Temple's bound as a function of the coupling for a particle on the 3-sphere

A particle on the unit 3-sphere has H = −∇² + V with V = gP and P = cos²θ (ħ²/2m = 1), where θ is the angle from a pole. E₀ is its lowest energy. Enclose E₀ by explicit functions of a small g ≥ 0.

Bounds are rounded outwards (lower ones down, upper ones up). Percentage gaps come from the rounded numbers as printed.

The ground state has no node, so work among functions of θ alone. Here ∇²ψ = ψ″ + 2ψ′ cot θ, with weight sin²θ. Put c = cos θ ∈ [−1, 1].

At g = 0, φ = 1 has energy 0 and the next level is 3. As P ≥ 0, the next level stays at or above 3. Averaging over the normalized measure, ⟨cⁿ⁺²⟩/⟨cⁿ⟩ = (n + 1)/(n + 4) and odd moments vanish, so ⟨c²⟩ = 1/4, ⟨c⁴⟩ = 1/8, ⟨c⁶⟩ = 5/64 and ⟨c⁸⟩ = 7/128. Then
  ⟨P⟩ = ⟨c²⟩ = 1/4
  ⟨P²⟩ = ⟨c⁴⟩ = 1/8
so for g < 12, Temple's inequality puts E₀ between η = g/4 and η − (1/16)g²/(3 − g/4).

The state ψ = (1 + gh)φ with h = 1/32 − c²/8 has ⟨h⟩ = 0 and cancels the first order, leaving (H − η)ψ = g²Rφ with R = (P − 1/4)h = −c⁴/8 + c²/16 − 1/128. Here
  ⟨h²⟩ = ⟨c⁴/64 − c²/128 + 1/1024⟩ = 1/512 − 1/512 + 1/1024 = 1/1024
  ⟨R⟩ = ⟨−c⁴/8 + c²/16 − 1/128⟩ = −1/64 + 1/64 − 1/128 = −1/128
  ⟨hR⟩ = ⟨c⁶/64 − 3c⁴/256 + 3c²/1024 − 1/4096⟩ = 5/4096 − 3/2048 + 3/4096 − 1/4096 = 1/4096
  ⟨R²⟩ = ⟨c⁸/64 − c⁶/64 + 3c⁴/512 − c²/1024 + 1/16384⟩ = 7/8192 − 5/4096 + 3/4096 − 1/4096 + 1/16384 = 3/16384
So the squared norm is N = 1 + g²/1024, and the form of H − η is q = g³/4096 − g²/128. With Δ = 3 − g/4, Temple's inequality reads (Δq − g⁴⟨R²⟩)/(ΔN − q) ≤ E₀ − η ≤ q/N while ΔN > q, that is
  (−3g²/128 + 11g³/4096 − g⁴/4096)/(3 − g/4 + 11g²/1024 − g³/2048) ≤ E₀ − η ≤ (g³/4096 − g²/128)/(1 + g²/1024)
Both sides start with the second-order term −g²/128.

At three couplings, the last bounds on E₀ and their gap as a share of the second-order term are
g | lower | upper | numerical (uncertified) | size of that term | gap
1 | 0.242393 | 0.242440 | 0.242429 | 0.00781 | 0.60%
3 | 0.6822 | 0.6869 | 0.6860 | 0.0703 | 6.7%
6 | 1.174 | 1.280 | 1.267 | 0.281 | 38%